Masses 1, 2 and 5 with charges 2, 3 and 1 in a 3D trap, at coupling 0.2

In the 3D continuum (ħ = 1), with no exchange symmetry imposed,
H = p₁²/2 + p₂²/4 + p₃²/10 + r₁² + 3r₂²/2 + r₃²/2 + 1.2/r₁₂ + 0.4/r₁₃ + 0.6/r₂₃.
Bound the lowest energy E.

Final and intermediate bounds are rounded outwards (lower ones down, upper ones up), with their coefficients rounded in the safe direction. Gaps come from the printed bounds.

1. No repulsion. Dropping the positive repulsion leaves independent oscillators, so E ≥ (3/2)(√2 + √6/2 + √5/5) ≥ 4.629.

2. Tangents. By convexity in r², g/r ≥ 3g/(2d) − gr²/(2d³):
d = 1.5: 1.2/r₁₂ ≥ 1.2 − 0.356r₁₂²/2
d = 1.5: 0.4/r₁₃ ≥ 0.4 − 0.119r₁₃²/2
d = 1.3: 0.6/r₂₃ ≥ 0.6923 − 0.274r₂₃²/2
The potential is then at least 2.2923 + Σ Kᵢⱼrᵢ·rⱼ/2, with K = [1.525, 0.356, 0.119; 0.356, 2.37, 0.274; 0.119, 0.274, 0.607].

3. A sum of squares. For symmetric B and the mass matrix M, Σ ‖(∇ⱼ + (Br)ⱼ)ψ‖²/(2mⱼ) ≥ 0 says that the kinetic energy plus r·BM⁻¹Br/2 is at least (3/2)Σ Bᵢᵢ/mᵢ. B = [1.22, 0.15, 0.07; 0.15, 2.15, 0.19; 0.07, 0.19, 1.68] leaves
K − BM⁻¹B = [0.02437, 0.00909, −0.00417; 0.00909, 0.02903, −0.00459; −0.00417, −0.00459, 0.01957],
which is diagonally dominant, hence nonnegative. Dropping it, E ≥ 2.2923 + (3/2)(1.22 + 2.15/2 + 1.68/5) ≥ 6.238.

4. A Gaussian trial state. In exp(−r·Cr/20), ⟨pᵢ²⟩ = 0.15Cᵢᵢ, and each Cartesian component has the covariance 5C⁻¹. A component of rᵢⱼ has the variance σ² = 5(C⁻¹ᵢᵢ + C⁻¹ⱼⱼ − 2C⁻¹ᵢⱼ), and ⟨1/rᵢⱼ⟩ = √(2/π)/σ. Take C = [12, 2, 1; 2, 21, 2; 1, 2, 16], whose leading minors are 12, 248, 3907, with C⁻¹ = [332, −30, −17; −30, 191, −22; −17, −22, 248]/3907.
Kinetic energy: 0.075(12 + 21/2 + 16/5) = 1.9275
Trap: (15/2)(2·332 + 3·191 + 248)/3907 ≤ 2.8507
Repulsion: √(1562.8/π)·(1.2/√583 + 0.4/√614 + 0.6/√483) ≤ 2.0775
So E ≤ 1.9275 + 2.8507 + 2.0775 ≤ 6.856.

Result: 6.238 ≤ E ≤ 6.856. The gap is 27.8% of the trial energy's rise above step 1, 2.227.

Second case. With no exchange symmetry imposed,
H = p₁²/2 + p₂²/4 + p₃²/10 + r₁² + 3r₂²/2 + r₃²/2 + 3/r₁₂ + 1/r₁₃ + 1.5/r₂₃.

1. No repulsion. As in the last case.

2. Tangents. By convexity in r², g/r ≥ 3g/(2d) − gr²/(2d³):
d = 1.7: 3/r₁₂ ≥ 2.6470 − 0.611r₁₂²/2
d = 1.7: 1/r₁₃ ≥ 0.8823 − 0.204r₁₃²/2
d = 1.6: 1.5/r₂₃ ≥ 1.4062 − 0.367r₂₃²/2
The potential is then at least 4.9355 + Σ Kᵢⱼrᵢ·rⱼ/2, with K = [1.185, 0.611, 0.204; 0.611, 2.022, 0.367; 0.204, 0.367, 0.429].

3. A sum of squares. B = [1.06, 0.3, 0.12; 0.3, 1.95, 0.26; 0.12, 0.26, 1.35] leaves
K − BM⁻¹B = [0.01352, −0.00574, 0.0054; −0.00574, 0.01723, 0.0073; 0.0054, 0.0073, 0.0163],
which is diagonally dominant, hence nonnegative. Dropping it, E ≥ 4.9355 + (3/2)(1.06 + 1.95/2 + 1.35/5) = 8.393.

4. A Gaussian trial state. Take C = [10, 4, 1; 4, 18, 3; 1, 3, 11], whose leading minors are 10, 164, 1720, with C⁻¹ = [189, −41, −6; −41, 109, −26; −6, −26, 164]/1720.
Kinetic energy: 0.075(10 + 18/2 + 11/5) = 1.59
Trap: (15/2)(2·189 + 3·109 + 164)/1720 ≤ 3.7893
Repulsion: √(688/π)·(3/√380 + 1/√365 + 1.5/√325) ≤ 4.2834
So E ≤ 1.59 + 3.7893 + 4.2834 ≤ 9.663.

Result: 8.393 ≤ E ≤ 9.663. The gap is 25.2% of the trial energy's rise above step 1, 5.034.

Third case. With no exchange symmetry imposed,
H = p₁²/2 + p₂²/4 + p₃²/10 + r₁² + 3r₂²/2 + r₃²/2 + 6/r₁₂ + 2/r₁₃ + 3/r₂₃.

1. No repulsion. Dropping the positive repulsion leaves independent oscillators, so E ≥ (3/2)(√2 + √6/2 + √5/5) ≥ 4.62.

2. Tangents. By convexity in r², g/r ≥ 3g/(2d) − gr²/(2d³):
d = 2: 6/r₁₂ ≥ 4.5 − 0.75r₁₂²/2
d = 2: 2/r₁₃ ≥ 1.5 − 0.25r₁₃²/2
d = 1.9: 3/r₂₃ ≥ 2.368 − 0.438r₂₃²/2
The potential is then at least 8.368 + Σ Kᵢⱼrᵢ·rⱼ/2, with K = [1, 0.75, 0.25; 0.75, 1.812, 0.438; 0.25, 0.438, 0.312].

3. A sum of squares. B = [0.95, 0.4, 0.16; 0.4, 1.8, 0.34; 0.16, 0.34, 1.05] leaves
K − BM⁻¹B = [0.01238, −0.00088, −0.0036; −0.00088, 0.00888, −0.0034; −0.0036, −0.0034, 0.0081],
which is diagonally dominant, hence nonnegative. Dropping it, E ≥ 8.368 + (3/2)(0.95 + 1.8/2 + 1.05/5) ≥ 11.45.

4. A Gaussian trial state. Take C = [9, 5, 2; 5, 17, 4; 2, 4, 8], whose leading minors are 9, 128, 892, with C⁻¹ = [120, −32, −14; −32, 68, −26; −14, −26, 128]/892.
Kinetic energy: 0.075(9 + 17/2 + 8/5) ≤ 1.433
Trap: (15/2)(2·120 + 3·68 + 128)/892 ≤ 4.810
Repulsion: √(356.8/π)·(6/√252 + 2/√276 + 3/√248) ≤ 7.342
So E ≤ 1.433 + 4.810 + 7.342 ≤ 13.59.

Result: 11.45 ≤ E ≤ 13.59. The gap is 23.9% of the trial energy's rise above step 1, 8.97.